Beyond T2 with three-electron density matrices: bismuthine (BiH₃) with Bi–H at 3.6 Å, (8e, 7o)

The model geometry is C3v, with these bond lengths in Å: each Bi–H 1.80. Angle: H1–Bi–H2 90°. From there Bi–H1, Bi–H2 and Bi–H3 are set to 3.6 Å, the pieces moving rigidly. H is the Coulomb Hamiltonian of 8 electrons in the 7 natural orbitals of a ¹A′ CASSCF/def2-SVP (core potential on Bi) solution, with 9 inner orbitals (6 a′, 3 a″) kept full. This finite model is defined by its integrals in double precision, and its lower bounds say nothing about the continuum.

Orbitals (Cs labels; main atomic weights):
1 (a′): Bi 6s
2 (a′): σ(Bi–H); H 1s 50%, Bi 6p 50%
3 (a′): σ(Bi–H1); Bi 6p 50%, H1 1s 34%
4 (a″): σ(Bi–H2, Bi–H3); H2/H3 1s 50%, Bi 6p 50%
5 (a′): σ*(Bi–H1); Bi 6p 50%, H1 1s 33%
6 (a″): σ*(Bi–H2, Bi–H3); Bi 6p 50%, H2/H3 1s 49%
7 (a′): σ*(Bi–H); Bi 6p 50%, H 1s 49%

The determinant Φ with occupations |2222000⟩ lies at −214.7315 hartree. E is H's lowest singlet eigenvalue, in millihartree (mEh) from there, and −E will be called the correlation energy. How much of the gap that the two-electron conditions leave do the four three-electron conditions close, and which of them matter?

Energy bounds are rounded outwards (lower ones down, upper ones up). The gaps and percentages that follow come from the printed numbers, except the last sentence's shares, which are rounded to add up to 100%.

⟨H⟩ is linear in the one- and two-electron density matrices (the moments), so its minimum under conditions that every state obeys is a lower bound, here certified in interval arithmetic. The minimizing moments are called the optimum. With annihilators a, occupations n = a†a and their total N, ⟨B†B⟩ ≥ 0 for any linear combination B of monomials aa (D), a†a† (Q) or a†a (G). For aaa (T1) or a†aa (T2), the three-electron terms cancel in ⟨B†B + BB†⟩ ≥ 0. The moments are spin-invariant, and obey the sum rules ⟨X(N − 8)⟩ = ⟨XS_z⟩ = 0 for X = 1 or a†a.

Full CI (260 ¹A′ functions) gives a state Ψ with the leading weights |2222000⟩ 0.187, |2112101⟩ 0.101, |2121011⟩ 0.101, |2211110⟩ 0.090, |2220020⟩ 0.077, |2202200⟩ 0.077. With such a weight, Φ may lie well above the Hartree–Fock determinant, which would make relative gaps look smaller. Ψ proves E ≤ −360.7259 and is numerically exact, so a lower bound's gap to that is its own slack. With two-electron moments alone:
conditions | E ≥ | gap | gap over −E | seconds
DQG | −365.85 | 5.1241 | 1.4% | 0.2
DQG+T1 | −361.819 | 1.0931 | 0.30% | 0.3
DQG+T1+T2 | −360.8981 | 0.1722 | 0.048% | 3.5

T1 and T2 each ask only that a sum of two squares be positive. With three-electron moments as further unknowns, each square can be held positive alone: ⟨B†B⟩ ≥ 0 for B of type aaa (D3) and a†a†a† (Q3), which add up to T1, and a†aa (E3) and a†a†a (F3), which add up to T2. The sum rules, now also with X = a†a†aa, tie the 56 electron triples to the 28 pairs. The unknowns grow from 365 to 3,903, and the new conditions are matrices of these sizes, by spatial symmetry.
operators | a′ | a″
D3, Q3, spin 1/2 | 60 | 52
D3, Q3, spin 3/2 | 15 | 20
E3, F3, spin 1/2 | 185 | 158
E3, F3, spin 3/2 | 75 | 72

Each line below adds some of them to DQG+T1+T2. An eigenvalue is the least value of a condition's mean square over B with coefficients of norm 1, and the last column has those below −10⁻⁵ of the conditions left out, at the optimum found. That optimum is uncertified. Its three-electron moments do not enter ⟨H⟩ and need not be unique, so one violated inequality can sometimes be mended at no cost, even where the whole condition cannot.
added | E ≥ | gap over −E | share of the DQG+T1+T2 gap closed | seconds | eigenvalues
D3 and Q3 | −360.8927 | 0.046% | 3.1% | 66 | E3 −0.020, F3 −0.021
E3 | −360.8226 | 0.027% | 44% | 72 | D3 −0.00002, Q3 −0.00043, F3 −0.00074
F3 | −360.8121 | 0.024% | 50% | 72 | D3 −0.00023, Q3 −0.00001, E3 −0.00027
E3 and F3 | −360.8015 | 0.021% | 56% | 71 | –
all four | −360.8009 | 0.021% | 56% | 87 | –

With D3 and Q3, the optimum violates F3, for example on orbitals 2 [σ(Bi–H)], 3 [σ(Bi–H1)], 5 [σ*(Bi–H1)], 6 [σ*(Bi–H2, Bi–H3)] and 7 [σ*(Bi–H)]. Take B₁ = a†₃↓a†₆↑a₂↓, B₂ = a†₅↑a†₆↑a₇↑, B₃ = a†₃↑a†₆↑a₂↑ and B₄ = a†₅↓a†₆↑a₇↓.
rounded mean of | Ψ | optimum
B₁†B₁ = n₂↓(1−n₃↓)(1−n₆↑) = n₂↓ − n₂↓n₃↓ − n₂↓n₆↑ + n₂↓n₃↓n₆↑ | 0.165 | 0.179
B₂†B₂ = (1−n₅↑)(1−n₆↑)n₇↑ | 0.164 | 0.166
B₃†B₃ = n₂↑(1−n₃↑)(1−n₆↑) | 0.152 | 0.158
B₄†B₄ = (1−n₅↓)(1−n₆↑)n₇↓ | 0.143 | 0.147
B₁†B₂ = (1−n₆↑)a†₂↓a†₅↑a₇↑a₃↓ | 0.131 | 0.145
B₁†B₃ = −(1−n₆↑)a†₂↓a†₃↑a₃↓a₂↑ | 0.038 | 0.041
B₁†B₄ = (1−n₆↑)a†₂↓a†₅↓a₇↓a₃↓ | 0.067 | 0.074
B₂†B₃ = (1−n₆↑)a†₃↑a†₇↑a₅↑a₂↑ | 0.069 | 0.078
B₂†B₄ = −(1−n₆↑)a†₅↓a†₇↑a₇↓a₅↑ | 0.038 | 0.037
B₃†B₄ = (1−n₆↑)a†₂↑a†₅↓a₇↓a₃↑ | 0.116 | 0.124
For B = B₁ − B₂ + B₃ − B₄, the last column gives ⟨B†B⟩ = 0.179 + 0.166 + 0.158 + 0.147 − 2×0.145 + 2×0.041 − 2×0.074 − 2×0.078 + 2×0.037 − 2×0.124 = −0.036, against 0.010 in Ψ. T2 lets this pass, because the optimum's ⟨BB†⟩ is about 0.056, which makes up for it. Imposing this 4×4 block alone gains next to nothing.

The optima can be compared with Ψ. In this selection, n with no arrow counts both spins, and S is an orbital's spin.
rounded mean of | Ψ | all four | DQG+T1+T2 | DQG
n₁ | 1.999 | 1.999 | 1.999 | 1.998
n₂ | 1.248 | 1.250 | 1.250 | 1.307
n₃, n₄ | 1.247 | 1.249 | 1.249 | 1.306
n₅, n₆ | 0.753 | 0.752 | 0.751 | 0.695
n₇ | 0.752 | 0.750 | 0.750 | 0.694
a†₅↑a†₅↓a₃↓a₃↑ | −0.329 | −0.330 | −0.328 | −0.352
a†₇↑a†₇↓a₂↓a₂↑ | −0.318 | −0.319 | −0.317 | −0.315
a†₅↑a†₅↓a₂↓a₂↑ | −0.021 | −0.021 | −0.022 | −0.081
S₂·S₃ | −0.087 | −0.087 | −0.089 | −0.110
S₂·S₇ | 0.075 | 0.074 | 0.075 | 0.073

So −360.8009 ≤ E ≤ −360.7259. The three-electron conditions divide the gap by about 0.1722/0.0750 = 2.3, for 25 times the run time. What is left is the sum of the certificate's squares in Ψ. In the one found, before rounding, E3 holds 58%, F3 holds 40% and the others 2%.